The size of the ground state of a well behind a barrier, from energies alone

In the continuum in three dimensions, H = −∇² + V(r) (ħ = 1, mass ½), with V(r) = 12(r² − 2)e^(−r²/2). Without its wavefunction, bound the ground state's kinetic energy ⟨T⟩, ⟨r²⟩, ⟨1/r⟩, the density at the origin, and the polarizability α, defined by the second-order shift −½αF² under a potential Fz. Each gap is relative to the middle of its interval.

Bounds are rounded outwards (lower ones down, upper ones up), and the least transition energy Δ is rounded down. Gaps and other percentages come from the printed numbers.

Validated node counts give −10.798972 < E < −10.798971 for the ground state, and put the lowest p level above −3.18364. So every dipole transition costs at least Δ = 7.61533. The Thomas–Reiche–Kuhn sum Σ(Eₙ − E)|⟨n|z|0⟩|² = 1 then gives ⟨r²⟩ ≤ 3/Δ ≤ 0.39395 and ⟨T⟩ ≥ 3Δ/4 ≥ 5.7114 (Bertlmann–Martin).

For any f, the ground-state energy E(δ) of H + δf is concave in δ, with slope ⟨f⟩ at 0. So ⟨f⟩ lies between (E(δ) − E)/δ and (E − E(−δ))/δ, which need only lower bounds on E(±δ) and the upper bound on E. A numerical wavefunction was used to choose the size of δ, but any δ gives valid bounds.

For f = T, which changes the mass:
δ | E(δ) above | lower | E(−δ) above | upper | gap
0.1 | −10.2374 | 5.61 | −11.3985 | 6.00 | 6.7%
0.02 | −10.683794 | 5.758 | −10.915659 | 5.835 | 1.3%
0.004 | −10.775817 | 5.788 | −10.822187 | 5.804 | 0.28%

For f = r², H − δf is unbounded below, which gives no upper bound:
δ | E(δ) above | lower
2 | −10.0491 | 0.374
0.4 | −10.643848 | 0.3878
0.08 | −10.767716 | 0.39068

For f = 1/r:
δ | E(δ) above | lower | E(−δ) above | upper | gap
0.2 | −10.35050 | 2.242 | −11.25446 | 2.278 | 1.6%
0.04 | −10.708722 | 2.2562 | −10.889501 | 2.2633 | 0.31%
0.008 | −10.780899 | 2.2590 | −10.817055 | 2.2605 | 0.066%

For f = V′ = 12r(4 − r²)e^(−0.5r²):
δ | E(δ) above | lower | E(−δ) above | upper | gap
0.02 | −10.421385 | 18.879 | −11.177204 | 18.912 | 0.17%
0.004 | −10.723402 | 18.8922 | −10.874567 | 18.8990 | 0.036%
0.0008 | −10.783856 | 18.8937 | −10.814089 | 18.8975 | 0.020%

From ⟨T⟩ ≤ 5.804, Heisenberg's inequality gives ⟨r²⟩ ≥ 2.25/⟨T⟩ ≥ 0.38766, and its Coulomb version gives ⟨1/r⟩ ≤ √⟨T⟩ ≤ 2.4092. The first is exact for a Gaussian and the second for an exponential. At the uncertified true values, ⟨T⟩ ≈ 5.7962, ⟨r²⟩ ≈ 0.39143 and ⟨1/r⟩ ≈ 2.2597, these two inequalities miss by 0.83% and 6.5%, while the sum rule misses ⟨r²⟩ by 0.64% and ⟨T⟩ by 1.5%.

Altogether 0.39068 ≤ ⟨r²⟩ ≤ 0.39395. Since α = 2Σ|⟨n|z|0⟩|²/(Eₙ − E), Cauchy–Schwarz with the sum rule gives α ≥ ⟨r²⟩²/4.5 ≥ 0.03391 (Kirkwood), and replacing each denominator by Δ gives α ≤ 2⟨r²⟩/(3Δ) ≤ 0.03449. By Schwinger's identity, |ψ(0)|² = ⟨V′⟩/(4π) is between 1.50351 and 1.50382.

The same steps for other parameters, each with its own small δ:
- V = 4(r² − 2)e^(−r²/2) has Δ = 1.118 and 0.8385 ≤ ⟨T⟩ ≤ 2.471, so 0.9105 ≤ ⟨r²⟩ ≤ 2.684, which miss the uncertified 0.99638 by 8.6% and 169%. Concavity gives ⟨r²⟩ ≥ 0.9937, so 0.219 ≤ α ≤ 1.61.
- V = 40(r² − 2)e^(−r²/2) has Δ = 15.88 and 11.91 ≤ ⟨T⟩ ≤ 11.96, so 0.1881 ≤ ⟨r²⟩ ≤ 0.189, which miss the uncertified 0.18873 by 0.33% and 0.14%. Concavity gives ⟨r²⟩ ≥ 0.1883, so 0.00787 ≤ α ≤ 0.00794.